Glauber dynamics of the Ising antiferromagnet on the dice lattice

Every site of the dice lattice (each hub site has 6 neighbours; each rim site has 3 neighbours) has a spin + or −. A configuration's weight has a factor 3/4 per bond with equal spins. At rate 1 each site is redrawn given the rest. Bound the generator's least nonzero decay rate Δ, for all large periodic systems whose sides are multiples of 6 cells.

All bounds and ranges are rounded outwards (lower limits down, upper ones up). The percentage width comes from the printed bounds.

Dobrushin's bound. A one-site difference between two coupled copies heals at rate 1. It spreads to a neighbour no faster than its influence, the total variation by which it changes that neighbour's law. So Δ ≥ 1 − Σ influence. Throughout, outside neighbours are treated as independent, even if shared or adjacent, which only adds cases. A site's law, as one neighbour (the partner) changes, with one row for each value of its odds:
other neighbours | odds +:− without the partner | P(+) if the partner is +, − | influence (decimals rounded up)
hub site:
+++++ | 243:1024 | 729/4825, 81/337 | 0.0893
++++− | 27:64 | 81/337, 9/25 | 1008/8425
+++−− | 3:4 | 9/25, 1/2 | 7/50
++−−− | 4:3 | 1/2, 16/25 | 7/50
+−−−− | 64:27 | 16/25, 256/337 | 1008/8425
−−−−− | 1024:243 | 256/337, 4096/4825 | 0.0893
rim site:
++ | 9:16 | 27/91, 3/7 | 12/91
+− | 1:1 | 3/7, 4/7 | 1/7
−− | 16:9 | 4/7, 64/91 | 12/91
Here weighting hub and rim sites 7:5 multiplies each term by the neighbour's weight over the site's, and 1 − max((30/7)·1/7, (21/5)·0.14) gives Δ ≥ 19/49.

Pairs. Minus the generator is a sum H of projectors hₓ = 1 − (conditional average over site x), which commute unless adjacent, so H² ≥ H + Σ{h,h′} over bonds. Also {h,h′} ≥ −c(th + h′/t) for any t > 0, with c the two sites' maximal correlation given the rest. The largest distinct values:
their odds without each other | joint weights | c²
243:1024, 9:16 | [[2187,5184], [12288,16384]] | 0.0118
243:1024, 1:1 | [[729,972], [4096,3072]] | 0.0128
27:64, 9:16 | [[243,576], [768,1024]] | 193536²/(819·1792·1011·1600) = 0.0158
27:64, 1:1 | [[81,108], [256,192]] | 12096²/(189·448·337·300) = 0.0171
3:4, 9:16 | [[27,64], [48,64]] | 1344²/(91·112·75·128) = 6/325
3:4, 1:1 | [[9,12], [16,12]] | 84²/(21·28·25·24) = 1/50
So c ≤ 0.1415. Then weighting hub and rim sites 7:5 multiplies each term by the neighbour's weight over the site's, and 1 − max((30/7)·0.1415, (21/5)·0.1415) gives Δ ≥ 0.393.

Clusters. A semidefinite program shares the products in H² among the bonds and the connected sets of k sites, so that each set's Σb{h,h′} + Σah is ≥ 0 for every boundary. Then Δ ≥ 1 − Σa, summed over the sets that contain a site.
k | shapes | boundary cases | Δ ≥ (each a constant) | Δ ≥ (each a depends on the neighbours) | unknowns in the latter | seconds
2 | 1 | 18 | 0.399 | 0.423 | 18 | 0.02
3 | 2 | 90 | 0.410 | 0.428 | 61 | 0.1
4 | 4 | 339 | 0.411 | 0.4300 | 136 | 2
Without the positive products of non-neighbours, k = 4 gives 0.428.

Upper bound. Δ ≤ ⟨H²⟩/⟨H⟩ for any test function. Take Σεₓuₓ, with u = 1, −1 on +, − and ε alternating in sign, of size 3:2 on hub and rim sites. With dₓ = hₓuₓ, the ratio is 1 + 2Σ_bonds Re(ε*ε′)⟨dd′⟩/Σ_sites |ε|²⟨d²⟩. Each average lies between its extremes over all boundary conditions of a surrounding patch:
patch | ⟨d²⟩ hub | ⟨d²⟩ rim | ⟨dd′⟩ | Δ ≤
9 sites (0.01 s) | 0.859 to 0.893 | 0.922 to 0.947 | 0.116 to 0.124 | 0.466
14 sites (0.03 s) | 0.875 to 0.887 | 0.933 to 0.942 | 0.119 to 0.123 | 0.448
20 sites (0.5 s) | 0.88 to 0.885 | 0.937 to 0.94 | 0.1205 to 0.1216 | 0.4398
Per cell, the last is 1 + (−72·0.1205)/(9·0.885 + 8·0.94). So 0.4300 ≤ Δ ≤ 0.4398, a width of 2.2% of the upper bound.